How many s, p, d and f electrons does Sn¹⁹⁺ have?

Sn¹⁹⁺ (gallium-like tin) has 31 electrons and a fixed nucleus, with H = Σᵢ(−½∇ᵢ² − 50/rᵢ) + W (continuum, nonrelativistic, atomic units), where W sums 1/rᵢⱼ over 465 pairs. Let n count the electrons with orbital angular momentum l. Bound ⟨n⟩ in an exact ground state, of energy E.

Bounds are rounded outwards (lower ones down, upper ones up). The gap and percentages come from the printed numbers.

The Hartree–Fock determinant [Ar] 3d¹⁰ 4s² 4p ²P° gives E ≤ −5875. So for any number t, a lower bound L on H + tn gives, in the ground state, t⟨n⟩ ≥ L − E ≥ L + 5875. Smearing the 31 electrons to Gaussians of width s lowers their repulsion, and their difference from a screening charge (charges q shaped like exp(−r²/a²)) has a positive Coulomb energy. Dropping that square gives Onsager's inequality W ≥ Σᵢu(rᵢ) − D, with u(r) = maxₛ[Σq erf(r/√(a² + s²))/r − 1/(√(2π)s)] and D = ΣΣqq′/√(π(a² + a′²)). That leaves independent electrons, whose lowest levels we add up. At t = 0, (q, a) = (1.7, 0.03), (6.2, 0.088), (16.7, 0.25), (6.4, 0.54) gives D ≤ 1691.17 (the unrounded sum of self-energies near 38.4, 174, 445, 30.3 and cross terms near 128, 127, 22.7, 441, 81.8, 203). At a few radii, with one term for each Gaussian and the smeared electron's self-energy last, adding the terms as rounded:

r | best s | u(r) | screened charge 50 − ru
0.02 | 0.022 | 47 + 76 + 75 + 13 − 18 = 193 | 46.1
0.05 | 0.031 | 30.6 + 68.4 + 73.8 + 13.3 − 12.9 = 173.2 | 41.3
0.1 | 0.046 | 16.8 + 52.4 + 70.5 + 13.2 − 8.7 = 144.2 | 35.6
0.2 | 0.077 | 8.5 + 30.5 + 60.2 + 12.7 − 5.2 = 106.7 | 28.7
0.5 | 0.18 | 3.40 + 12.39 + 32.67 + 10.06 − 2.22 = 56.30 | 21.9
1 | 0.42 | 1.70 + 6.19 + 16.64 + 6.15 − 0.95 = 29.73 | 20.3
2 | 0.91 | 0.85 + 3.09 + 8.33 + 3.18 − 0.44 = 15.01 | 20.0

Lower bounds on the filled levels of −½∇² − 50/r + u are 1s² −1063.91, 2s² −176.60, 2p⁶ −167.62, 3s² −50.04, 3p⁶ −46.18, 3d¹⁰ −38.87, 4s² −21.48, 4p −19.98, so E ≥ −4315.54 − 1691.17 ≥ −6007. That gap, 132 or 2.2% of the upper bound's size, gets divided by t, so t can't be small, while a large t distorts the atom.

The term tn shifts every level of one l by t, so t > 0 bounds the count from below and t < 0 from above. Each time the screening is refitted and the levels are refilled. An l that the determinant leaves empty is only lowered. The table has the best t of a round series, and, if that gives information, a smaller and a larger one.

l | t | L | count
s | 70 | −5663 | ≥ 3.0
s | 150 | −5343 | ≥ 3.5
s | 300 | −5017 | ≥ 2.8
s | −20 | −6179 | ≤ 15.2
s | −50 | −6523 | ≤ 13.0
s | −100 | −7623 | ≤ 17.5
p | 15 | −5825 | ≥ 3.3
p | 30 | −5646 | ≥ 7.6
p | 70 | −5400 | ≥ 6.7
p | −15 | −6229 | ≤ 23.6
p | −30 | −6484 | ≤ 20.3
p | −70 | −7464 | ≤ 22.7
d | 15 | −5857 | ≥ 1.2
d | 30 | −5753 | ≥ 4.0
d | 70 | −5749 | ≥ 1.8
d | −15 | −6191 | ≤ 21.1
d | −30 | −6388 | ≤ 17.1
d | −70 | −7200 | ≤ 19.0
f | −15 | −6032 | ≤ 10.5
f | −30 | −6095 | ≤ 7.4
f | −70 | −6779 | ≤ 13.0

With the s levels lowered by 50, (q, a) = (2.1, 0.032), (7.1, 0.097), (13.1, 0.29), (8.1, 1.6) gives D ≤ 1255.17 and, per electron, the lower bounds 1s² −1133.42, 2s² −246.10, 2p⁶ −187.41, 3s² −113.90, 4s² −78.90, 5s² −65.71, 3p⁶ −60.40, 6s² −59.61, 7s² −56.45, 8s² −54.64, 3d³ −54.24, so H + tn ≥ −5267.04 − 1255.17 ≥ −6523. Compared with t = 0, the filling has 2 more in 5s, 2 more in 6s, 2 more in 7s and 2 more in 8s, with 7 fewer in 3d and 1 fewer in 4p. Hence the s count is ≤ (−6523 + 5875)/(−50) ≤ 13.0.

With the d levels raised by 30, (q, a) = (1.7, 0.029), (6, 0.084), (10.8, 0.23), (12.4, 0.58) gives D ≤ 1462.71 and, per electron, the lower bounds 1s² −1074.29, 2s² −187.56, 2p⁶ −178.78, 3s² −56.52, 3p⁶ −52.94, 4s² −23.64, 4p⁶ −22.16, 3d⁵ −16.54, so H + tn ≥ −4290.00 − 1462.71 ≥ −5753. Compared with t = 0, the filling has 5 more in 4p, with 5 fewer in 3d. Hence the d count is ≥ (−5753 + 5875)/30 ≥ 4.0.

With the f levels lowered by 30, (q, a) = (1.8, 0.03), (6.4, 0.088), (12.9, 0.27), (9.9, 0.61) gives D ≤ 1468.02 and, per electron, the lower bounds 1s² −1075.30, 2s² −187.70, 2p⁶ −179.07, 3s² −55.96, 3p⁶ −52.40, 4f¹³ −46.14, so H + tn ≥ −4626.56 − 1468.02 ≥ −6095. Compared with t = 0, the filling has 13 more in 4f, with 10 fewer in 3d, 2 fewer in 4s and 1 fewer in 4p. Hence the f count is ≤ (−6095 + 5875)/(−30) ≤ 7.4.

Taking the best rows, and that each count lies between 0 and 31:

l | determinant | certified
s | 2 + 2 + 2 + 2 | 3.5 to 13.0
p | 6 + 6 + 1 | 7.6 to 20.3
d | 10 | 4.0 to 17.1
f | 0 | 0.0 to 7.4

The lower bounds account for 15.1 of the 31 electrons, or 49%. The table shows a positive mean count for s, p and d, and leaves that open for f.